Ising model on the triangular lattice, with J₁, J₂, J₃ and J₄

The infinite triangular lattice consists of the integer points (x, y), with metric R² = x² + xy + y². Each site has a spin σ = ±1, and H = Σ J σᵢσⱼ, counting each pair once, with couplings labelled by symmetry class.

class | R² | example | pairs per site
1 | 1 | (0,0) to (1,0) | 3
2 | 3 | (0,0) to (1,1) | 3
3 | 4 | (0,0) to (2,0) | 3
4 | 7 | (0,0) to (2,1) | 6

Bound the ground-state energy per site, E₀, for (J₁, J₂, J₃, J₄) = (−4, −1, 3, 1), (6, 1, 1, −1), (1, 1, 1, 1), (−4, −1, 2, 1), (−3, 1, −1, 1), (6, 5, 5, −1), (2, 1, 1, −1) and (3, 1, 1, 2).

With spatial averages C = ⟨σᵢσⱼ⟩, the energy per site is E = 3J₁C₁ + 3J₂C₂ + 3J₃C₃ + 6J₄C₄. An inequality that holds in every state of a small cluster can be averaged over all the cluster's symmetry images. That makes it a linear constraint on these moments in any configuration, periodic or not. Below, a, b, c, … are the values on a cluster's sites, in order, and brackets give the classes of their pairs. Each step adds a constraint that the last optimum violates, and minimizes E again. The steps were picked from a wider search, with the final certificate known.

For (−4, −1, 3, 1), E = −12C₁ − 3C₂ + 9C₃ + 6C₄. Term by term, E ≥ −30 at the moments (C₁, C₂, C₃, C₄) = (1, 1, −1, −1).
On the straight row a (0,0), b (1,0), c (2,0) [ab, bc in class 1; ac in 3], ⟨(a−b+c)²⟩ = 3 − 4C₁ + 2C₃ ≥ 1, as the sum is odd, so L₁ = 1 − 2C₁ + C₃ ≥ 0. It was −2 at the last optimum; now linear programming gives E ≥ −18 at (0, 1, −1, −1).
On the equilateral triangle a (3,0), b (0,1), c (1,3) [all pairs in class 4], (a+b+c)² ≥ 1 gives L₂ = 1 + 3C₄ ≥ 0. It was −2; now E ≥ −14 at (0, 1, −1, −1/3).
On (0,0), (2,0), (0,1) [ac in 1; bc in 2; ab in 3], (a+b−c)² ≥ 1 gives L₃ = 1 − C₁ − C₂ + C₃ ≥ 0. It was −1; now E ≥ −11 at (0, 0, −1, −1/3).
On (0,0), (2,0), (0,2) [all pairs in class 3], (a+b+c)² ≥ 1 gives L₄ = 1 + 3C₃ ≥ 0. It was −2; now E ≥ −10 at (1/3, 1/3, −1/3, −1/3).
On a (0,0), b (1,0), c (2,0), d (0,1), e (0,2) [ab, ad, bc, bd, de in 1; be, cd in 2; ac, ae, ce in 3], ⟨(a−b+c−d+e)²⟩ = 5 − 6C₁ − 4C₂ + 6C₃ ≥ 1, so L₅ = 2 − 3C₁ − 2C₂ + 3C₃ ≥ 0. It was −2/3; now E ≥ −9 at (1/3, 0, −1/3, −1/3).
The certificate is E + 9 = (15/4)L₁ + 2L₂ + (1/4)L₄ + (3/2)L₅, in which no term is negative. From above, a search of periodic cells suggests σ = −1 only where x − y ≡ 0, 1, 2, 3 mod 8 (8-site cell). Per cell 8 of 24, 12 of 24, 16 of 24 and 32 of 48 pairs are antiparallel, which matches the optimum, so E₀ = −9.
Relative to the ordering energy (a uniformly random configuration’s energy minus this one’s), 9, the gap went 233%, 100%, 56%, 22%, 11%, 0, and dropping one constraint reopens it to 56% (L₁), 44% (L₂), 5.6% (L₄) or 11% (L₅). For general couplings the multipliers are (9J₂ − 6J₁)/4 on L₁, 2J₄ on L₂, (2J₁ + 3J₂ + 4J₃)/4 on L₄ and −3J₂/2 on L₅. Varying J₂ alone, the proof holds for −4/3 ≤ J₂ ≤ 0. Below −4/3 the structure is beaten by σ = −1 only where x − y ≡ 0, 1, 2, 3, 4 mod 10 (10-site cell), with moments (7/15, 1/5, −1/15, −1/3). Above 0 it is beaten by σ = −1 only where y ≡ 0, 1 mod 4 (4-site cell), with moments (1/3, −1/3, −1/3, −1/3).

For (6, 1, 1, −1), E = 18C₁ + 3C₂ + 3C₃ − 6C₄. With L₁ to L₅, E ≥ −28 at (−1, −1, −1/3, 1).
On (0,0), (1,0), (0,1) [all pairs in class 1], (a+b+c)² ≥ 1 gives L₆ = 1 + 3C₁ ≥ 0. It was −2; now E ≥ −16 at (−1/3, −1, −1/3, 1).
On (0,0), (2,1), (1,2) [bc in 1; ab, ac in 4], (b+c−a)² ≥ 1 gives L₇ = 1 + C₁ − 2C₄ ≥ 0. It was −4/3; now E ≥ −12 at (−1/3, −1, −1/3, 1/3).
On (2,0), (0,1), (1,2) [all pairs in class 2], (a+b+c)² ≥ 1 gives L₈ = 1 + 3C₂ ≥ 0. It was −2; now E ≥ −10 at (−1/3, −1/3, −1/3, 1/3).
On the sites of L₅, ⟨(a+b+c+d+e)²⟩ = 5 + 10C₁ + 4C₂ + 6C₃ ≥ 1, so L₉ = 2 + 5C₁ + 2C₂ + 3C₃ ≥ 0. It was −4/3; now E ≥ −26/3 at (−1/3, −1/3, 1/9, 1/3).
On a (0,−1), b (1,0), c (2,0), d (0,1), e (1,1) [bc, bd, be, ce, de in 1; ab, cd in 2; ad in 3; ac, ae in 4], ⟨(b+c+d+e−a)²⟩ = 5 + 10C₁ − 2C₃ − 4C₄ ≥ 1, so L₁₀ = 2 + 5C₁ − C₃ − 2C₄ ≥ 0. It was −4/9; now E ≥ −8 at (−1/3, 1/3, −1/3, 1/3).
The certificate is E + 8 = (1/8)L₄ + (9/8)L₇ + (3/2)L₉ + (15/8)L₁₀. Take σ = −1 only where x − y ≡ 0, 1 mod 4 (4-site cell). Per cell 8 of 12, 4 of 12, 8 of 12 and 8 of 24 pairs are antiparallel, which matches the optimum, so E₀ = −8.
Relative to the ordering energy, 8, the gap went 250%, 100%, 50%, 25%, 8.3%, 0, and dropping one constraint reopens it to 15% (L₇), 25% (L₉) or 8.3% (L₁₀). Dropping just L₄ costs nothing. As C₁ = −1/3 + (1/12)L₄ − (1/4)L₇ + (1/4)L₁₀, any configuration within ε of E₀ has −1/3 − (2/9)ε ≤ C₁ ≤ −1/3 + (2/3)ε.

For (1, 1, 1, 1), E = 3C₁ + 3C₂ + 3C₃ + 6C₄. With L₁ to L₁₀, E ≥ −21/5 at (−1/15, −1/3, −1/3, −1/3).
On a (2,0), b (3,0), c (0,1), d (0,2), e (1,3) [ab, cd in 1; ac, de in 2; ad in 3; ae, bc, bd, be, ce in 4], ⟨(a+b+c+d+e)²⟩ = 5 + 4C₁ + 4C₂ + 2C₃ + 10C₄ ≥ 1, so L₁₁ = 2 + 2C₁ + 2C₂ + C₃ + 5C₄ ≥ 0. It was −4/5; now E ≥ −81/25 at (−1/15, −1/3, −1/3, −13/75).
On a (0,0), b (1,0), c (2,0), d (−1,2), e (1,2) [ab, bc in 1; ad, ce in 2; ac, bd, be, de in 3; ae, cd in 4], ⟨(a+b+c+d+e)²⟩ = 5 + 4C₁ + 4C₂ + 8C₃ + 4C₄ ≥ 1, so L₁₂ = 1 + C₁ + C₂ + 2C₃ + C₄ ≥ 0. It was −6/25; now E ≥ −3 at (−1/3, 1/3, −1/3, −1/3).
The certificate is E + 3 = L₁₁ + L₁₂. Take σ = −1 only where y ≡ 0, 1 mod 4 (4-site cell). Per cell 4 of 12, 8 of 12, 8 of 12 and 16 of 24 pairs are antiparallel, and the moments are (1/3, −1/3, −1/3, −1/3), so E₀ = −3.
Relative to the ordering energy, 3, the gap went 40%, 8.0%, 0, and dropping one constraint reopens it to 29% (L₁₁) or 8.0% (L₁₂). The simpler choice of σ = −1 only where y ≡ 0 mod 2 (2-site cell) has moments (−1/3, −1/3, 1, −1/3), so the certificate's nonzero term is L₁₂ = 2, and it lies 2 above the lower bound.

For (−4, −1, 2, 1), E = −12C₁ − 3C₂ + 6C₃ + 6C₄. With L₁ to L₁₂, E ≥ −11 at (1, 1, 1, −1/3).
On (0,0), (1,0), (2,1) [ab in 1; bc in 2; ac in 4], (a−b+c)² ≥ 1 gives L₁₃ = 1 − C₁ − C₂ + C₄ ≥ 0. It was −4/3; now E ≥ −43/5 at (7/15, 1/5, −1/15, −1/3).
The certificate is E + 43/5 = (21/5)L₁ + (7/5)L₂ + (3/5)L₅ + (9/5)L₁₃. Take σ = −1 only where x − y ≡ 0, 1, 2, 3, 4 mod 10 (10-site cell). Per cell 8 of 30, 12 of 30, 16 of 30 and 40 of 60 pairs are antiparallel, which matches the optimum, so E₀ = −43/5.
Relative to the ordering energy, 43/5, the gap went 28%, 0, and dropping one constraint reopens it to 43% (L₁), 10% (L₂), 4.7% (L₅) or 28% (L₁₃). For general couplings the multipliers are (9J₂ − 9J₁ − 3J₃)/5 on L₁, (2J₁ + 3J₂ + 4J₃ + 10J₄)/5 on L₂, (3J₁ − 3J₂ + 6J₃)/5 on L₅ and (−6J₁ − 9J₂ − 12J₃)/5 on L₁₃. Varying J₄ alone, the proof holds for J₄ ≥ 3/10. Below 3/10 the structure is beaten by σ = +1 everywhere, with moments (1, 1, 1, 1).

For (−3, 1, −1, 1), E = −9C₁ + 3C₂ − 3C₃ + 6C₄. With L₁ to L₁₃, E ≥ −15 at (1, −1/3, 1, −1/3).
On (0,0), (1,0), (1,1) [ab, bc in 1; ac in 2], (a−b+c)² ≥ 1 gives L₁₄ = 1 − 2C₁ + C₂ ≥ 0. It was −4/3; now E ≥ −29/3 at (5/9, 1/9, 1, −1/3).
On (0,0), (0,1), (2,1) [ab in 1; bc in 3; ac in 4], (a−b+c)² ≥ 1 gives L₁₅ = 1 − C₁ − C₃ + C₄ ≥ 0. It was −8/9; now E ≥ −7 at (5/9, 1/9, 1/9, −1/3).
The certificate is E + 7 = L₂ + 3L₁₄ + 3L₁₅. Take σ = −1 only where y ≡ 0, 1, 2 mod 6 (6-site cell). Per cell 4 of 18, 8 of 18, 8 of 18 and 24 of 36 pairs are antiparallel, which matches the optimum, so E₀ = −7.
Relative to the ordering energy, 7, the gap went 114%, 38%, 0, and dropping one constraint reopens it to 9.9% (L₂), 19% (L₁₄) or 38% (L₁₅). The simpler choice of σ = −1 only where y ≡ 0, 1 mod 4 (4-site cell) has moments (1/3, −1/3, −1/3, −1/3), so the certificate's nonzero term is L₁₅ = 2/3, and it lies 3·(2/3) = 2 above the lower bound.

For (6, 5, 5, −1), E = 18C₁ + 15C₂ + 15C₃ − 6C₄. With L₁ to L₁₅, E ≥ −14 at (−1/15, −1/3, −1/3, 7/15).
On (1,0), (3,1), (0,2) [ac in 2; ab, bc in 4], (a−b+c)² ≥ 1 gives L₁₆ = 1 + C₂ − 2C₄ ≥ 0. It was −4/15; now E ≥ −66/5 at (−1/15, −1/3, −1/3, 1/3).
On a (1,−1), b (0,0), c (2,0), d (0,1), e (1,1) [ab, bd, ce, de in 1; ac, ad, be, cd in 2; ae, bc in 3], ⟨(a+b+c+d+e)²⟩ = 5 + 8C₁ + 8C₂ + 4C₃ ≥ 1, so L₁₇ = 1 + 2C₁ + 2C₂ + C₃ ≥ 0. It was −2/15; now E ≥ −38/3 at (−1/9, −2/9, −1/3, 7/18).
On the centred hexagon a (1,0), b (2,0), c (0,1), d (1,1), e (2,1), f (0,2), g (1,2) [ab, ac, ad, bd, be, cd, cf, de, df, dg, eg, fg in 1; ae, af, bc, bg, cg, ef in 2; ag, bf, ce in 3], ⟨(a+b+c+d+e+f+g)²⟩ = 7 + 24C₁ + 12C₂ + 6C₃ ≥ 1, so L₁₈ = 1 + 4C₁ + 2C₂ + C₃ ≥ 0. It was −2/9; now E ≥ −12 at (0, −1/3, −1/3, 1/3).
The certificate is E + 12 = (7/2)L₄ + L₈ + 3L₁₆ + (9/2)L₁₈. Take σ = −1 only where 2x − y ≡ 0, 1, 3, 6 mod 8 (8-site cell). Per cell 12 of 24, 16 of 24, 16 of 24 and 16 of 48 pairs are antiparallel, which matches the optimum, so E₀ = −12.
Relative to the ordering energy, 12, the gap went 17%, 10%, 5.6%, 0, and dropping one constraint reopens it to 16% (L₄), 8.3% (L₁₆) or 5.6% (L₁₈). Dropping just L₈ costs nothing. As C₄ = 1/3 + (1/6)L₈ − (1/2)L₁₆, any configuration within ε of E₀ has 1/3 − (1/6)ε ≤ C₄ ≤ 1/3 + (1/6)ε.

For (2, 1, 1, −1), E = 6C₁ + 3C₂ + 3C₃ − 6C₄. With L₁ to L₁₈, E ≥ −14/3 at (−1/9, −1/9, −1/3, 4/9).
The certificate is E + 14/3 = (2/3)L₄ + 2L₇ + L₁₆ + L₁₈. Take σ = −1 only where 2x − y ≡ 0, 1, 3, 5, 8, 10 mod 12 (12-site cell). Per cell 20 of 36, 20 of 36, 24 of 36 and 20 of 72 pairs are antiparallel, which matches the optimum, so E₀ = −14/3.
Relative to the ordering energy, 14/3, dropping one constraint reopens the gap to 7.1% (L₄), 16% (L₇), 7.1% (L₁₆) or 4.1% (L₁₈). For general couplings the multipliers are (6J₃ − J₁ − J₂ − J₄)/6 on L₄, J₁ − 2J₂ − 2J₄ on L₇, 2J₂ − J₁ − J₄ on L₁₆ and (J₁ + J₂ + J₄)/2 on L₁₈. Varying J₂ alone, the proof holds for 1/2 ≤ J₂ ≤ 2. Below 1/2 the structure is beaten by σ = −1 only where x − y ≡ 0, 1 mod 4 (4-site cell), with moments (−1/3, 1/3, −1/3, 1/3). Above 2 it is beaten by σ = −1 only where 2x − y ≡ 0, 1, 3, 6 mod 8 (8-site cell), with moments (0, −1/3, −1/3, 1/3).

For (3, 1, 1, 2), E = 9C₁ + 3C₂ + 3C₃ + 12C₄. With L₁ to L₁₈, E ≥ −7 at (−1/3, 1/3, −1/3, −1/3).
On a (0,−1), b (−1,0), c (0,0), d (1,0), e (0,1), f (1,1), g (−2,2) [ab, ac, bc, cd, ce, de, df, ef in 1; ad, be, bg, cf, eg in 2; ae, bd, cg in 3; af, ag, bf, dg, fg in 4], ⟨(a+b+c+d+e+f+g)²⟩ = 7 + 16C₁ + 10C₂ + 6C₃ + 10C₄ ≥ 1, so L₁₉ = 3 + 8C₁ + 5C₂ + 3C₃ + 5C₄ ≥ 0. It was −2/3; now E ≥ −33/5 at (−1/3, 7/15, −1/3, −1/3).
On a (2,−1), b (0,0), c (1,0), d (2,0), e (0,1), f (1,1), g (2,1), k (0,2), l (1,2) [ac, ad, bc, be, cd, ce, cf, df, dg, ef, ek, fg, fk, fl, gl, kl in 1; ab, af, bf, cg, ck, de, dl, el, gk in 2; ae, ag, bd, bk, cl, dk, eg in 3; ak, al, bg, bl in 4], ⟨(a+b+c+d+e+f+g+k+l)²⟩ = 9 + 32C₁ + 18C₂ + 14C₃ + 8C₄ ≥ 1, so L₂₀ = 4 + 16C₁ + 9C₂ + 7C₃ + 4C₄ ≥ 0. It was −4/5; now E ≥ −19/3 at (−1/3, 5/9, −1/3, −1/3).
The certificate is E + 19/3 = (32/9)L₂ + (2/9)L₄ + (11/9)L₆ + (1/3)L₂₀. Take σ = −1 only where x − y ≡ 0, 1, 4 mod 6 (6-site cell). Per cell 12 of 18, 4 of 18, 12 of 18 and 24 of 36 pairs are antiparallel, which matches the optimum, so E₀ = −19/3.
Relative to the ordering energy, 19/3, the gap went 11%, 4.2%, 0, and dropping one constraint reopens it to 24% (L₂), 1.9% (L₄), 15% (L₆) or 4.2% (L₂₀). As C₂ = 5/9 − (4/27)L₂ − (7/27)L₄ − (16/27)L₆ + (1/9)L₂₀, any configuration within ε of E₀ has 5/9 − (7/6)ε ≤ C₂ ≤ 5/9 + (1/3)ε.

The searches whose results were kept took 0.05 s, with candidate clusters and inequalities already listed.